Twelve s and d bosons between the U(5) and SU(3) limits: the lowest L = 2 level

In the interacting boson model of a nucleus, twelve bosons occupy one s and five d states. With n_d the number of d bosons, d̃_m = (−1)^m d_(−m) and T_k = [d† × d̃] coupled to rank k,
H = 40 n_d − Q·Q − n_d², Q = d†s + s†d̃ − (√7/2) T₂,
in units of the quadrupole strength. Bound E, the lowest energy with angular momentum L = 2.

After allowing for any numerical error, bounds are rounded outwards (lower ones down, upper ones up), and gaps come from the printed numbers. In the pair matrices, diagonal elements are rounded down, and the others away from zero.

Q is a generator of SU(3), and Q·Q = C/2 − 3L(L + 1)/8, with the Casimir C = λ² + μ² + λμ + 3λ + 3μ. So at L = 2, H = f − 0.5 C, with f = 40 n_d − n_d² + 2.25, and E is at least the sum of the parts' minima. This L allows the d-boson seniorities τ = 1, 2, 4, 5, 7, … with n_d = τ, τ + 2, …, and f is least at n_d = 1, τ = 1. With C ≤ 24·27 (at λ = 24, μ = 0), E ≥ 41.25 − 324 ≥ −282.75.

H is also a sum over 66 pairs, once one-body terms are shared among 11 partners. On the pair states (s², d²) of spin 0, (sd, d²) of spin 2 and d² of spin 4, the pair Hamiltonian, rounded so that its lowest eigenvalues can only fall, is [−0.9091, −4.4722; −4.4722, 1.0909], [0.8409, 3.7417; 3.7417, 5.3409] and 3.5909, with lowest eigenvalues ≥ −4.4918, −1.2752 and 3.5909. So E ≥ 66·(−4.4918) ≥ −296.46. Fixing ⟨L·L⟩ = 6 gives −172.73. That optimum is no state, since its unrounded moments give ⟨|d†s − s†d̃|²⟩ ≈ −125 and ⟨T₃·T₃⟩ ≈ −15.

Squares of one-body operators can't be negative, so they can be subtracted from H first, as can any multiple of L·L − 6, which vanishes in this sector. The best choice, rounded, is O₁†·O₁ + 0.57 (L·L − 6), with O₁ = −0.48 d†s + 0.88 s†d̃ + 0.35 (√7/2) T₂. The pair matrices become [−1.0668, −2.5832; −2.5832, 6.7523], [−0.6176, 3.4798; 3.4798, 8.103] and −1.8414, with lowest eigenvalues ≥ −1.8432, −1.836 and −1.8414. So E ≥ 66·(−1.8432) ≥ −121.66. Unrounded, the bound is −121.44. Reoptimized, it falls to −144.09 without the squares of rank 2, while any other one kind can be left out to these digits.

The lowest L = 2 states of the three symmetry limits, and diagonalization (339 states), give upper bounds. The relaxations' moments are uncertified.
source | bound on E | ⟨n_d⟩ | ⟨n_d²⟩ | ⟨Q·Q⟩
U(5) vibrator | ≤ −40.74 | 1.00 | 1.00 | 79.75
O(6) γ-soft rotor | ≤ −36.51 | 5.23 | 30.62 | 215.13
SU(3) rotor | ≤ −76.00 | 7.70 | 62.08 | 321.75
diagonalization | ≤ −112.83 | 4.48 | 23.91 | 268.22
with squares (30 ms) | ≥ −121.44 | 4.09 | 24.11 | 261.06
pairs and L·L (20 ms) | ≥ −172.73 | 3.17 | 38.00 | 261.38
So −121.44 ≤ E ≤ −112.83, with the lower bound from the unrounded squares, which aren't printed. Relative to the quadrupole energy 268.22, the gaps are 63% for the separate Casimirs, 22% for pairs with ⟨L·L⟩ fixed and 3.2% with squares. Those last two fix only the mean of L·L, and mixing 1/100 of the true L = 24 level into the L = 0 one meets that at the energy (1/100)·237.00 + (99/100)·(−118.68) ≈ −115.12, which no positivity condition could exclude.

Two lower bounds and the upper bound, for even L up to 8:
L | Casimirs | with squares | E ≤
0 | −324.00 | −124.85 | −118.68
2 | −282.75 | −121.44 | −112.83
4 | −240.50 | −113.42 | −100.96
6 | −197.25 | −100.70 | −83.90
8 | −153.00 | −83.18 | −62.28
E(2) − E(0) lies between −2.76 and 12.02, so these bounds don't order the two.